An electron in a layer with a Coulomb-like wall potential and an electric field: Temple and Lehmann bounds

In effective atomic units, H = −½ d²/dz² − 0.5/z + ½z acts in the 1D continuum region 0 < z < 2, with ψ = 0 on both walls. The electric force is 0.5, towards the left wall. Enclose E, the lowest level.

Bounds, including intermediate ones, are rounded outwards (lower ones down, upper ones up). Gaps and percentages come from the printed numbers.

If E < ρ ≤ E₂, the second level, then (H − E)(H − ρ) ≥ 0. That gives Temple's E ≥ ⟨H⟩ − variance/(ρ − ⟨H⟩) whenever ⟨H⟩ < ρ. The term ½z is at least 0. Removing the wall at z = 2 lowers every level, to the Coulomb level n = 2, so E₂ ≥ −0.5²/(2·2²) = −0.03125. A share 0.16 of the kinetic energy holds −0.5/z above its level n = 1, −0.125/0.16. The other 0.84 sees the empty cavity, whose second level exceeds 4.934, so E₂ ≥ 0.84·4.934 − 0.125/0.16 ≥ 3.363. The tangent 0.5/z ≤ (3/32)/z² + 2/3 turns the empty cavity's Bessel order 1/2 into 1/4. That function's second positive zero exceeds 5.906, so E₂ ≥ 5.906²/8 − 2/3 ≥ 3.693. Rounding down, take ρ = 3.6.

Put z = 2x and write ψ = f(x). On 0 < x < 1,
  Hf = [−x f″ − (2 − 8x²)f]/(8x).
The measure is dx, and f needs f(0) = 0 and f(1) = 0. The first three basis functions are
  f₁ = x − x²,  Hf₁ = (1/4)x + x² − x³
  f₂ = x² − x³,  Hf₂ = −1/4 + ½x + (1/4)x² + x³ − x⁴
  f₃ = x³ − x⁴,  Hf₃ = −(3/4)x + (5/4)x² + (1/4)x³ + x⁴ − x⁵
i, j | ⟨fᵢ, fⱼ⟩ | ⟨fᵢ, Hfⱼ⟩ | ⟨Hfᵢ, Hfⱼ⟩
1, 1 | 1/30 | 3/80 | 31/560
1, 2 | 1/60 | 37/1680 | 71/1344
2, 2 | 1/105 | 31/1680 | 79/1008
1, 3 | 1/105 | 1/70 | 971/20160
2, 3 | 1/168 | 71/5040 | 769/10080
3, 3 | 1/252 | 121/10080 | 9673/110880

Alone, f₁ has ⟨H⟩ = 9/8 ≈ 1.125 and variance 0.3951. Subtracting 0.3951/2.475 ≈ 0.160 gives E ≥ 0.965.
The 2×2 secular equation 14ε² − 84ε + 73 = 0 has roots 1.0544 and 4.9457 (rounded up), so E ≤ 1.0544. Lehmann's vector, which maximizes the Temple bound, is near
  f = 2f₁ − f₂ = 2x − 3x² + x³,
  Hf = 1/4 + (7/4)x² − 3x³ + x⁴,
with ⟨H⟩ = 135/128 ≈ 1.0547 and variance 0.04909. Subtracting 0.04909/2.545 ≈ 0.0193 gives E ≥ 1.0354.
The 3×3 secular equation 96ε³ − 1740ε² + 7420ε − 5997 = 0 has roots 1.0533, 4.8549 and 12.217 (rounded up), so E ≤ 1.0533. Lehmann's vector is near
  f = 7f₁ − f₂ − 2f₃ = 7x − 8x² − x³ + 2x⁴,
  Hf = 1/4 + (11/4)x + (17/4)x² − (17/2)x³ − x⁴ + 2x⁵,
with ⟨H⟩ = 631/596 ≈ 1.0587 and variance 0.02646. Subtracting 0.02646/2.541 ≈ 0.0104 gives E ≥ 1.0483.

More polynomials close the gap, which is given relative to Δ = E₂ − E ≈ 3.60:
functions | Ritz upper | Temple with Ritz's vector | Lehmann lower | gap/Δ | seconds
1 | 1.13 | 0.96 | 0.96 | 0.047 | 0.002
2 | 1.055 | 1.033 | 1.036 | 0.0053 | 0.002
3 | 1.0533 | 1.0406 | 1.0483 | 0.0014 | 0.003
4 | 1.05246 | 1.05220 | 1.05233 | 3.6e-5 | 0.005
6 | 1.05245047 | 1.05244906 | 1.05244985 | 1.7e-7 | 0.008
8 | 1.05245044553 | 1.05245044521 | 1.05245044541 | 3.3e-11 | 0.01

The lower bound that each floor gives, with three functions (the last is min Hψ/ψ for a polynomial with one node):
floor | ρ | Lehmann
free atom | −0.03125 | no bound
shared kinetic energy | 3.363 | 1.04726
inverse-square tangent | 3.693 | 1.04874
local energy | 4.64 | 1.05233
At ρ = 3.6, raising the lower bound from 1.0483 to 1.05245044541 closes 83% of the 3-function gap.

The lowest level of H + gz is concave in g, with slope ⟨z⟩. Local-energy bounds put it above 1.0614406 at g = 0.01, above 1.0434529 at g = −0.01 and below 1.0524505 at g = 0. The two chords give 0.89901 ≤ ⟨z⟩ ≤ 0.89976.